A strict-correlation bound on the ground state of three electrons hopping on 8 sites of a square lattice

A finite lattice model has three spin-polarized electrons, at most one per site. The sites are A (1,0), B (2,0), C (1,1), D (0,2), E (1,2), F (2,2), G (0,3), H (1,3):

    A B
    C
  D E F
  G H

The screened pair energy 200 exp(−r/5)/r is rounded to w = 164, 107, 67, 57, 40, 37, 34, 27 at squared distances r² = 1, 2, 4, 5, 8, 9, 10, 13. A neutralizing background, −(3/8)Σ_j w_ij, gives the rounded site energies v = A −218, B −186, C −290, D −265, E −333, F −235, G −229, H −255. With n_i counting the particles on site i, the Hamiltonian is Ĥ = T + Σ v_i n_i + W, where W is the total repulsion and T hops with amplitude −t = −50 along the bonds AB, AC, CE, DE, DG, EF, EH, GH. E₀ is its lowest eigenvalue.

Bounds are rounded outwards (lower ones down, upper ones up). Gaps come from the printed numbers.

The pair energies are
    B   C   D   E   F   G   H
A 164 164  57  67  57  34  37
B     107  40  57  67  27  34
C         107 164 107  57  67
D             164  67 164 107
E                 164 107 164
F                      57 107
G                         164

Upper bounds. Without hopping, the best configuration (list of occupied sites) is AEG, with repulsion 67 + 34 + 107 = 208 and site energy −780, so E₀ ≤ −572. A trial vector from diagonalizing 56 states gives E₀ ≤ −748.63, with ⟨n⟩ = A 0.57, B 0.30, C 0.22, D 0.20, E 0.61, F 0.28, G 0.62, H 0.20. Gaps are relative to the 176.63 that hopping gains.

Lower bounds. For any potential u, Ĥ = (T + Σ (v_i + u_i) n_i) + (W − Σ u_i n_i). The first part describes free fermions, and is at least the sum of its lowest filled levels, which are rounded down here. The second is classical, and is at least its minimum over the 56 configurations.
1. Take u = 0. The filled levels sum to −411.03 − 318.98 − 282.37 = −1012.38. The classical minimum is 148, at AFG. So E₀ ≥ −864.38 (gap 66%).
2. Take u = −v, which leaves bare hopping. The filled levels sum to −116.73 − 70.72 − 37.10 = −224.55. The classical minimum is 208 − 780 = −572, at AEG. So E₀ ≥ −796.55 (gap 27%).
3. Take the mean field of the trial occupations, Σ_{j≠i} w_ij ⟨n_j⟩, rounded and shifted: u = (0, 20, 144, 128, 87, 64, 5, 117). The filled levels sum to −319.07 − 264.32 − 245.07 = −828.46. The classical minimum is 281 − 389 = −108, at CDH. So E₀ ≥ −936.46 (gap 106%).
4. Maximize over u, which is Kohn–Sham theory with the strictly correlated functional, and round: u = (17, 0, 112, 73, 142, 60, 18, 65). The filled levels sum to −308.91 − 264.67 − 230.41 = −803.99. The classical minimum is 181 − 150 = 31, at ADF (tied with AEG, BCH, BEG, CDH and CFG). So E₀ ≥ −772.99 (gap 14%).

Before u is rounded, mixtures of the free ground states and of the classical minima share one density, A 0.57, B 0.30, C 0.28, D 0.23, E 0.55, F 0.23, G 0.62, H 0.22 (uncertified). The determinant of the filled levels is itself a trial state, with energy at most −742.8. The gap of 24.36 has two sources: the trial vector lies 4.21 above step 4's sum of levels and 20.15 above its classical minimum. Eight of the vector's likeliest configurations are
configuration | repulsion W | Σu | W − Σu above its minimum | probability
AEG | 67 + 34 + 107 = 208 | 177 | 0 | 0.227
BEG | 57 + 27 + 107 = 191 | 160 | 0 | 0.115
AFG | 57 + 34 + 57 = 148 | 95 | 22 | 0.078
AEH | 67 + 37 + 164 = 268 | 224 | 13 | 0.061
ADE | 57 + 67 + 164 = 288 | 232 | 25 | 0.055
CEG | 164 + 57 + 107 = 328 | 272 | 25 | 0.047
ADF | 57 + 57 + 67 = 181 | 150 | 0 | 0.040
BDE | 40 + 57 + 164 = 261 | 215 | 15 | 0.031

Changing the hopping, with u optimized anew and each gap relative to that hopping's gain:
t | E₀ ≥, with u = 0 | E₀ ≥, best u | E₀ ≤ | gap
3 | −740.6 | −576.05 | −573.72 | 135%
10 | −746.6 | −599.85 | −588.46 | 69%
30 | −793.3 | −684.67 | −663.17 | 24%
50 | −864.4 | −772.99 | −748.63 | 14%
100 | −1073.0 | −995.82 | −969.43 | 6.6%
300 | −1961.0 | −1892.25 | −1864.71 | 2.1%